Li₃Be¹²⁺ as a puckered square: a lower bound from the local energy, built term by term

An electron moves around these fixed nuclei, with positions (x, y, z) in bohr:
  1: charge 4 at (0.339, 0, 0.11)
  2: charge 3 at (−0.116, 0.455, −0.186)
  3: charge 3 at (−0.116, −0.455, −0.186)
  4: charge 3 at (−0.571, 0, 0.11)
E is the ground-state energy. In atomic units, without the constant repulsion between the nuclei, H = −∇²/2 + V, where V is the sum over the nuclei of −(charge)/(distance from the nucleus). Write Δ for ∇².
A variational calculation with many Gaussians gives E ≈ −21.36 (computed). The task is to prove a lower bound without a basis set.

Terms that are alike share a coefficient, and are written as sums:
  Σ is over all the nuclei
  Σ_A is over nucleus 1
  Σ_B is over nuclei 2 and 3
  Σ_C is over nucleus 4
  Σ_K is over the pairs (1, 2) and (1, 3), 0.71 apart
  Σ_L is over the pairs (2, 4) and (3, 4), 0.71 apart
  Σ_M is over the pair (1, 4), 0.91 apart
  Σ_N is over the pair (2, 3), 0.91 apart
Inside a sum, a is the electron's distance from the first nucleus and b from the second. So |∇a| = 1 and Δa = 2/a, and c = ∇a·∇b is the cosine of the angle between the directions to the two nuclei. Also r² = x² + y² + z².

The local energy of φ = exp(−S) is
  W = Hφ/φ = V + ΔS/2 − |∇S|²/2.
For any state ψ, integration by parts gives ⟨ψ|H − W|ψ⟩ = ∫|∇ψ − ψ∇φ/φ|²/2 ≥ 0, so E ≥ inf W (Barta's inequality). Here S must be finite inside the region. It may have cusps, but no kink across a surface, which would add a delta function to W. W is concave in the coefficients of S, so optimizing them is a convex problem with one constraint for each configuration, and only a few constraints are active. Adding a multiple of f to S changes W at the rate Δf/2 − ∇S·∇f. It can raise the best bound by at most its coefficient times the sum of these rates, weighted by the active constraints' Lagrange multipliers. Limits are for ε → 0⁺. Where W diverges, the constraint is that its leading coefficient is not negative, and the rates are those of that coefficient. The rates use the printed coefficients. Multipliers and optimized values are only computed. The multipliers add up to 1, apart from those where W diverges, and negligible ones are left out. “Proved” means that W ≥ the bound was verified for all configurations by interval arithmetic on boxes, with 1/r as a coordinate far away, and with each pole bounded through its coefficient. Proved bounds are rounded down, and the gaps and their percentages come from the bounds and E as printed.

Start with S = α Σ_A(a) + β Σ_B(a) + γ Σ_C(a), a product of orbitals on all the nuclei. W's poles at the nuclei must not be negative, so α ≥ 4, β ≥ 3 and γ ≥ 3. But far away all the ∇a are parallel, so |∇S|² tends to at least 169, and the best bound is only −169/2. S needs each cusp only near its own nucleus.

Each new term comes from a scan of simple ones, with additive constants sized from the variational calculation. Every candidate in turn is added, with all the coefficients roughly optimized, and one is picked by how close its bound comes to the computed E, with a penalty for a long formula. The other candidates shown are sampled afterwards, favouring those that gain, but leaving out any that beat it or nearly tie. Pairs of the candidates shown are tried too, though some may be skipped. A pair is kept only if it looks clearly better than those tried that include the term picked and have no tiny coefficient. The search also tries dropping a term that it added earlier, or changing any additive constant in it. These tries are reported only when they are adopted.

Round 1. About 290 candidates are tried for a term δf, including these:
  f = Σ_K(b/(0.3 + a)), Δf = Σ_K(2/(b(0.3 + a)) − 2b/(a(0.3 + a)²) − 2c/(0.3 + a)² + 2b/(0.3 + a)³).
  f = Σ_K((a − b)³), Δf = Σ_K(−6a²/b + 30a + 6b²/a − 30b − 12ac + 12bc).
  f = 1/(0.3 + r²), Δf = 8r²/(0.3 + r²)³ − 6/(0.3 + r²)².
  f = Σ_N(ab/(1 + a + b)), Δf = Σ_N(2a/(b(1 + a + b)) + 2b/(a(1 + a + b)) + 2c/(1 + a + b) − 2a(2 + c)/(1 + a + b)² − 2b(2 + c)/(1 + a + b)² + 4ab(1 + c)/(1 + a + b)³).
  f = ln(2 Σ_A(exp(−2a)) + Σ_B(exp(−2a)) + Σ_C(exp(−2a))).
  f = Σ_M(ln(a² + b²)), Δf = Σ_M(12/(a² + b²) − 4a²/(a² + b²)² − 4b²/(a² + b²)² − 8abc/(a² + b²)²).
With all the coefficients optimized again:
  f | best δ | bound
  Σ_K(b/(0.3 + a)) | −1.2 | −61.0
  Σ_K((a − b)³) | no gain (meaning under about 1% of what is left to gain)
  1/(0.3 + r²) | no gain
  Σ_N(ab/(1 + a + b)) | 14 | −32.2
  ln(2 Σ_A(exp(−2a)) + Σ_B(exp(−2a)) + Σ_C(exp(−2a))) | −3.0 | −22.1
  Σ_M(ln(a² + b²)) | no gain
Keep ln(2 Σ_A(exp(−2a)) + Σ_B(exp(−2a)) + Σ_C(exp(−2a))), so that S = α Σ_A(a) + β Σ_B(a) + γ Σ_C(a) + δ ln(2 Σ_A(exp(−2a)) + Σ_B(exp(−2a)) + Σ_C(exp(−2a))).
With δ = −3.05, γ = −0.06, β = −0.09 and α = −0.4, E ≥ −22.11 is proved, which leaves a gap of 0.75 to the computed E.
At the optimum, the active constraints are:
  (1) (0.3, 0, 0.31), 0.20 from nucleus 1: multiplier 0.46
  (2) (−0.04, 0, −0.14), 0.45 from nucleus 1: multiplier 0.37
  (3) (−0.1, 0.55, −0.28), 0.13 from nucleus 2: multiplier 0.17

Round 2. About 280 candidates are tried for a term ηf, including these:
  f = ln(Σ_A(exp(−5a)) + Σ_B(exp(−5a)) + 0.03 Σ_C(exp(−5a))).
  f = √(0.3 + r²), Δf = 3/√(0.3 + r²) − r²/((0.3 + r²)√(0.3 + r²)).
  f = x/(0.1 + r²), Δf = 8r²x/(0.1 + r²)³ − 10x/(0.1 + r²)².
  f = Σ_L((a − b)²/(a + b)²), Δf = Σ_L(4(a − b)/(a(a + b)²) − 4(a − b)/(b(a + b)²) + 4(1 − c)/(a + b)² − 4(a − b)²/(a(a + b)³) − 4(a − b)²/(b(a + b)³) + 12(1 + c)(a − b)²/(a + b)⁴).
  f = Σ_K((a − b)²), Δf = Σ_K(12 − 4a/b − 4b/a − 4c).
  f = ln(Σ(1/(1 + a)²)), for which, with m for the sum, ∇m = Σ((−2/(1 + a)³)∇a), Δm = Σ(6/(1 + a)⁴ − 4/(a(1 + a)³)) and Δf = Δm/m − |∇m|²/m².
With all the coefficients optimized again:
  f | rates at (1), (2), (3) | weighted sum | best η | bound
  ln(Σ_A(exp(−5a)) + Σ_B(exp(−5a)) + 0.03 Σ_C(exp(−5a))) | −0.10, 2.4, −11 | −1.0 | −0.041 | −22.07
  √(0.3 + r²) | −0.31, 2.2, −2.2 | 0.30 | 1.6 | −21.78
  x/(0.1 + r²) | 1.2, 15, −2.0 | 5.8 | 0.0025 | −22.08
  Σ_L((a − b)²/(a + b)²) | 0.76, 2.9, −0.77 | 1.3 | 0.025 | −22.07
  Σ_K((a − b)²) | −3.3, 4.8, −6.3 | −0.81 | −0.036 | −22.07
  ln(Σ(1/(1 + a)²)) | 1.34, −1.17, 0.332 | 0.24 | 0.82 | −21.90
Keep √(0.3 + r²), so that S = α Σ_A(a) + β Σ_B(a) + γ Σ_C(a) + δ ln(2 Σ_A(exp(−2a)) + Σ_B(exp(−2a)) + Σ_C(exp(−2a))) + η√(0.3 + r²).
With η = 1.6, δ = −3.54, γ = −0.57, β = −0.52 and α = −1.32, E ≥ −21.79 is proved, which leaves a gap of 0.43.
At the optimum, the active constraints are:
  (1) (0.2622, 0, 0.2349), 0.15 from nucleus 1: multiplier 0.39
  (2) (−0.26, 0, −0.31), 0.49 from nuclei 2 and 3: multiplier 0.34
  (3) (−0.15, 0.42, −0.46), 0.28 from nucleus 2: multiplier 0.27

Round 3. About 280 candidates are tried for a term ζf, including these:
  f = Σ_L(ln(0.3 + ab)), Δf = Σ_L(2a/(b(0.3 + ab)) + 2b/(a(0.3 + ab)) + 2c/(0.3 + ab) − a²/(0.3 + ab)² − b²/(0.3 + ab)² − 2abc/(0.3 + ab)²).
  f = Σ_L((a − b)²/(a + b)²).
  f = Σ_B(ln(0.3 + a)), Δf = Σ_B(2/(a(0.3 + a)) − 1/(0.3 + a)²).
  f = z²/√(0.03 + r²), Δf = −7z²/((0.03 + r²)√(0.03 + r²)) + 3r²z²/((0.03 + r²)²√(0.03 + r²)) + 2/√(0.03 + r²).
  f = Σ_B(a²/(1 + a)), Δf = Σ_B(6/(1 + a) − 6a/(1 + a)² + 2a²/(1 + a)³).
  f = z²/√(0.1 + r²), Δf = −7z²/((0.1 + r²)√(0.1 + r²)) + 3r²z²/((0.1 + r²)²√(0.1 + r²)) + 2/√(0.1 + r²).
One more from the sample is left out, because its weighted sum of rates is unreliable.
With all the coefficients optimized again:
  f | rates at (1), (2), (3) | weighted sum | best ζ | bound
  Σ_L(ln(0.3 + ab)) | 0.60, 1.3, −6.4 | −1.1 | −0.13 | −21.65
  Σ_L((a − b)²/(a + b)²) | 1.0, 3.7, 2.7 | 2.4 | 0.029 | −21.72
  Σ_B(ln(0.3 + a)) | −1.8, 0.91, −4.2 | −1.5 | −0.093 | −21.68
  z²/√(0.03 + r²) | −3.6, −2.6, −4.1 | −3.4 | −0.015 | −21.75
  Σ_B(a²/(1 + a)) | −0.17, 1.7, −0.75 | 0.31 | 0.33 | −21.68
  z²/√(0.1 + r²) | −2.8, −2.2, −4.0 | −2.9 | −0.015 | −21.75
Keep Σ_L(ln(0.3 + ab)), so that S = α Σ_A(a) + β Σ_B(a) + γ Σ_C(a) + δ ln(2 Σ_A(exp(−2a)) + Σ_B(exp(−2a)) + Σ_C(exp(−2a))) + η√(0.3 + r²) + ζ Σ_L(ln(0.3 + ab)).
With ζ = −0.12, η = 1.8, δ = −3.65, γ = −0.46, β = −0.472 and α = −1.48, E ≥ −21.67 is proved, which leaves a gap of 0.31.
At the optimum, the active constraints are:
  (1) (0.2, 0, 0.39), 0.31 from nucleus 1: multiplier 0.27
  (2) (−0.22, 0, −0.36), 0.50 from nuclei 2 and 3: multiplier 0.23
  (3) (−0.1, 0.42, −0.44), 0.26 from nucleus 2: multiplier 0.22
  (4) (0.35, 0, −0.09), 0.20 from nucleus 1: multiplier 0.15
  (5) (0.27, 0, 0.05), 0.091 from nucleus 1: multiplier 0.11
  (6) (−0.59, 0, 0.16), 0.053 from nucleus 4: multiplier 0.02

Round 4. About 280 candidates are tried for a term κf, including these:
  f = Σ_K(1/(0.3 + ab)), Δf = Σ_K(−2a/(b(0.3 + ab)²) − 2b/(a(0.3 + ab)²) − 2c/(0.3 + ab)² + 2a²/(0.3 + ab)³ + 2b²/(0.3 + ab)³ + 4abc/(0.3 + ab)³).
  f = Σ_N(1/(a² + b²)), Δf = Σ_N(−12/(a² + b²)² + 8a²/(a² + b²)³ + 8b²/(a² + b²)³ + 16abc/(a² + b²)³).
  f = ln(Σ(1/(1 + a))), for which, with m for the sum, ∇m = Σ((−1/(1 + a)²)∇a), Δm = Σ(2/(1 + a)³ − 2/(a(1 + a)²)) and Δf = Δm/m − |∇m|²/m².
  f = z²/√(0.1 + r²).
  f = Σ_K(a/(a + b)), Δf = Σ_K(2/(a(a + b)) − 2(2 + c)/(a + b)² − 2a/(b(a + b)²) + 4a(1 + c)/(a + b)³).
  f = Σ_L(ln(a² + b²)), Δf = Σ_L(12/(a² + b²) − 4a²/(a² + b²)² − 4b²/(a² + b²)² − 8abc/(a² + b²)²).
  f = Σ_L(a/(1 + b)), Δf = Σ_L(2/(a(1 + b)) − 2a/(b(1 + b)²) − 2c/(1 + b)² + 2a/(1 + b)³).
With all the coefficients optimized again:
  f | rates at (1), (2), (3), (4), (5), (6) | weighted sum | best κ | bound
  Σ_K(1/(0.3 + ab)) | 17, 6.2, 13, 0.021, −62, 11 | 2.3 | 0.0033 | −21.649
  Σ_N(1/(a² + b²)) | 5.4, −8.8, 6.3, −0.26, −9.6, 7.7 | −0.12 | no gain
  ln(Σ(1/(1 + a))) | 0.93, 0.26, 1.1, −0.16, −3.3, −3.8 | 0.090 | 0.76 | −21.622
  z²/√(0.1 + r²) | −5.3, −3.2, −3.9, 0.66, 2.8, −0.22 | −2.6 | −0.0071 | −21.646
  Σ_K(a/(a + b)) | −1.4, −1.3, −0.11, 0.81, 18, 0.51 | 1.4 | 0.050 | −21.617
  Σ_L(ln(a² + b²)) | −5.6, 1.7, −11, −3.6, 14, −6.7 | −2.7 | −0.013 | −21.635
  Σ_L(a/(1 + b)) | −2.1, 1.0, −0.30, 1.2, 2.4, −23 | −0.42 | −0.070 | −21.636
Keep Σ_K(a/(a + b)), so that S = α Σ_A(a) + β Σ_B(a) + γ Σ_C(a) + δ ln(2 Σ_A(exp(−2a)) + Σ_B(exp(−2a)) + Σ_C(exp(−2a))) + η√(0.3 + r²) + ζ Σ_L(ln(0.3 + ab)) + κ Σ_K(a/(a + b)).
With κ = 0.05, ζ = −0.12, η = 2.2, δ = −3.75, γ = −0.577, β = −0.565 and α = −1.758, E ≥ −21.63 is proved, which leaves a gap of 0.27.

Round 5. About 270 candidates are tried for a term νf, including these:
  f = Σ_M((a − b)⁴), Δf = Σ_M(8(a − b)³/a − 8(a − b)³/b + 24(1 − c)(a − b)²).
  f = ln(Σ(1/(2 + a)⁴)), for which, with m for the sum, ∇m = Σ((−4/(2 + a)⁵)∇a), Δm = Σ(20/(2 + a)⁶ − 8/(a(2 + a)⁵)) and Δf = Δm/m − |∇m|²/m².
  f = Σ_K(ln(a² + b²)), Δf = Σ_K(12/(a² + b²) − 4a²/(a² + b²)² − 4b²/(a² + b²)² − 8abc/(a² + b²)²).
  f = Σ_M(ab/(1 + a + b)), Δf = Σ_M(2a/(b(1 + a + b)) + 2b/(a(1 + a + b)) + 2c/(1 + a + b) − 2a(2 + c)/(1 + a + b)² − 2b(2 + c)/(1 + a + b)² + 4ab(1 + c)/(1 + a + b)³).
  f = Σ_N((a − b)²), Δf = Σ_N(12 − 4a/b − 4b/a − 4c).
  f = Σ_M(ab/(a + b)), Δf = Σ_M(2a/(b(a + b)) + 2b/(a(a + b)) + 2c/(a + b) − 2a(2 + c)/(a + b)² − 2b(2 + c)/(a + b)² + 4ab(1 + c)/(a + b)³).
With all the coefficients optimized again:
  f | best ν | bound
  Σ_M((a − b)⁴) | no gain
  ln(Σ(1/(2 + a)⁴)) | 0.23 | −21.608
  Σ_K(ln(a² + b²)) | −0.029 | −21.576
  Σ_M(ab/(1 + a + b)) | no gain
  Σ_N((a − b)²) | 0.0033 | −21.614
  Σ_M(ab/(a + b)) | no gain
Keep Σ_K(ln(a² + b²)), so that S = α Σ_A(a) + β Σ_B(a) + γ Σ_C(a) + δ ln(2 Σ_A(exp(−2a)) + Σ_B(exp(−2a)) + Σ_C(exp(−2a))) + η√(0.3 + r²) + ζ Σ_L(ln(0.3 + ab)) + κ Σ_K(a/(a + b)) + ν Σ_K(ln(a² + b²)).
With ν = −0.03, κ = 0.088, ζ = −0.07, η = 2.4, δ = −3.68, γ = −0.7, β = −0.552 and α = −1.71, E ≥ −21.59 is proved, which leaves a gap of 0.23.
At the optimum, the active constraints with the largest multipliers are:
  (1) (−0.143, 0.496, 0.057), 0.25 from nucleus 2: multiplier 0.496
  (2) (0.32, 0, −0.07), 0.18 from nucleus 1: multiplier 0.22
  (3) (0.24, 0, 0.57), 0.47 from nucleus 1: multiplier 0.11
  (4) (0.27, 0.14, 0.02), 0.18 from nucleus 1: multiplier 0.09

Round 6. About 270 candidates are tried for a term τf, including these:
  f = Σ_K((a − b)⁴), Δf = Σ_K(8(a − b)³/a − 8(a − b)³/b + 24(1 − c)(a − b)²).
  f = ln(2 Σ_A(exp(−4a)) + Σ_B(exp(−4a)) + Σ_C(exp(−4a))).
  f = Σ_N(ln(0.03 + ab)), Δf = Σ_N(2a/(b(0.03 + ab)) + 2b/(a(0.03 + ab)) + 2c/(0.03 + ab) − a²/(0.03 + ab)² − b²/(0.03 + ab)² − 2abc/(0.03 + ab)²).
  f = Σ_N(ln(0.3 + ab)), Δf = Σ_N(2a/(b(0.3 + ab)) + 2b/(a(0.3 + ab)) + 2c/(0.3 + ab) − a²/(0.3 + ab)² − b²/(0.3 + ab)² − 2abc/(0.3 + ab)²).
With all the coefficients optimized again:
  f | best τ | bound
  Σ_K((a − b)⁴) | 0.029 | −21.525
  ln(2 Σ_A(exp(−4a)) + Σ_B(exp(−4a)) + Σ_C(exp(−4a))) | −0.055 | −21.552
  Σ_N(ln(0.03 + ab)) | no gain
  Σ_N(ln(0.3 + ab)) | 0.022 | −21.571
Keep Σ_K((a − b)⁴), so that S = α Σ_A(a) + β Σ_B(a) + γ Σ_C(a) + δ ln(2 Σ_A(exp(−2a)) + Σ_B(exp(−2a)) + Σ_C(exp(−2a))) + η√(0.3 + r²) + ζ Σ_L(ln(0.3 + ab)) + κ Σ_K(a/(a + b)) + ν Σ_K(ln(a² + b²)) + τ Σ_K((a − b)⁴).
With τ = 0.029, ν = −0.024, κ = 0.06, ζ = −0.1, η = 2.26, δ = −3.71, γ = −0.61, β = −0.543 and α = −1.678, E ≥ −21.533 is proved, which leaves a gap of 0.17.

In all, S = −1.678 Σ_A(a) − 0.543 Σ_B(a) − 0.61 Σ_C(a) − 3.71 ln(2 Σ_A(exp(−2a)) + Σ_B(exp(−2a)) + Σ_C(exp(−2a))) + 2.26√(0.3 + r²) − 0.1 Σ_L(ln(0.3 + ab)) + 0.06 Σ_K(a/(a + b)) − 0.024 Σ_K(ln(a² + b²)) + 0.029 Σ_K((a − b)⁴)
gives E ≥ −21.533. The gap is 0.81% of the binding energy, −E.